A two-dimensional donor with Rashba and Dresselhaus couplings, in an in-plane Zeeman field

In effective atomic units, H = ½p² − 2σ_yp_x − 0.1σ_x − 1/r, with Pauli matrices σ. The Rashba and Dresselhaus constants are 1 and −1, with x along [110]. Enclose E, the second level with even parity under x → −x combined with σ_x, in the 2D continuum.

Bounds, including intermediate ones, are rounded outwards (lower ones down, upper ones up). Gaps and percentages come from the printed numbers.

Without the attraction, H₀ has the lowest band ½p² − √((2p_x)² + 0.1²). At its minimum the spin makes an angle with the field whose cosine is 0.025, and the energy is E₀ = −2²/2 − 0.1²/8 = −2.00125. Below, a label (m, spin) stands for its normalized projection on the mirror sector, so that m = 0 with ↑ has the spinor (|↑⟩ + |↓⟩)/√2.

Giving 0.125p² to the attraction puts its second level in this sector, n = 3/2, at −(2/9)/0.25. Then the band of H₀ − 0.125p² starts at −2²/1.5 − 0.75·0.1²/8 ≥ −2.6677. Together, E ≥ −3.5566.

To prove E ≥ ε, show that H − ε has at most one negative eigenvalue. For a share t of the kinetic energy, write H − ε = [t(p² + λ²)/2 − 1/r] + W. The bracket is diagonal in the Sturmians, which are Coulomb functions with the common exponent λ and ⟨1/r⟩ = 1. Its entries are tλn − 1, with n = radial nodes + |m| + ½, so only the first few are negative. If W ≥ 0, then W ≥ WP(PWP)⁻¹PW for any projector P (Aronszajn), and with P on a few Sturmians that leaves a finite matrix.

Now P takes all Sturmians with n ≤ N. The upper bound is Rayleigh–Ritz's in the same shells, with its own λ, and both are checked in interval arithmetic.
N | functions | λ | t | lower | upper | gap/binding | seconds, given λ
3/2 | 4 | 2.4 | 0.19 | −3.02 | −0.3 | 12 | 0.009
5/2 | 9 | 2.4 | 0.15 | −2.79 | −1.0 | 7.9 | 0.009
9/2 | 25 | 2.4 | 0.096 | −2.50 | −1.82 | 3.0 | 0.01
13/2 | 49 | 2 | 0.088 | −2.39 | −2.07 | 1.4 | 0.01
19/2 | 100 | 2 | 0.068 | −2.287 | −2.184 | 0.46 | 0.02
27/2 | 196 | 2 | 0.057 | −2.239 | −2.2175 | 0.095 | 0.05
39/2 | 400 | 2 | 0.054 | −2.22722 | −2.22585 | 0.0061 | 0.2
49/2 | 625 | 2 | 0.054 | −2.22653 | −2.22642 | 4.9e-4 | 0.5
The binding energy obeys 0.22517 ≤ E₀ − E ≤ 0.22528, and relative gaps use its lower end. The earlier lower bound falls short of the best upper one by 591% (shared kinetic energy).

Keeping only the lowest angular momenta, at N = 27/2 and the same λ, with t searched afresh:
max abs(m) | its weight in ψ at N = 49/2 (uncertified) | lower | upper
0 | 0.1091 | −3.8 | −0.3
1 | 0.1324 | −3.06 | −1.38
2 | 0.1287 | −2.76 | −1.86
3 | 0.1242 | −2.61 | −2.04
4 | 0.1232 | −2.52 | −2.130

The best Ritz function's moments (uncertified) are ⟨1/r⟩ ≈ 0.453, ⟨r⟩ ≈ 3.24, ⟨σ_yp_x⟩ ≈ 1.99 and ⟨σ_x⟩ ≈ 0.0562.

Other levels, bounded the same way:
sector | level | lower | upper | level − E ≥ | ≤
odd mirror parity | 1 | −3.96594 | −3.96593 | −1.73952 | −1.73940
even mirror parity | 1 | −4.03663 | −4.03662 | −1.81021 | −1.81009

Varying a factor on the coupling:
factor | E₀ | binding at least | at most
0.3 | −349/1800 | 0.25586 | 0.25587
0.7 | −0.9826 | 0.22944 | 0.22946
1 | −2.00125 | 0.22517 | 0.22528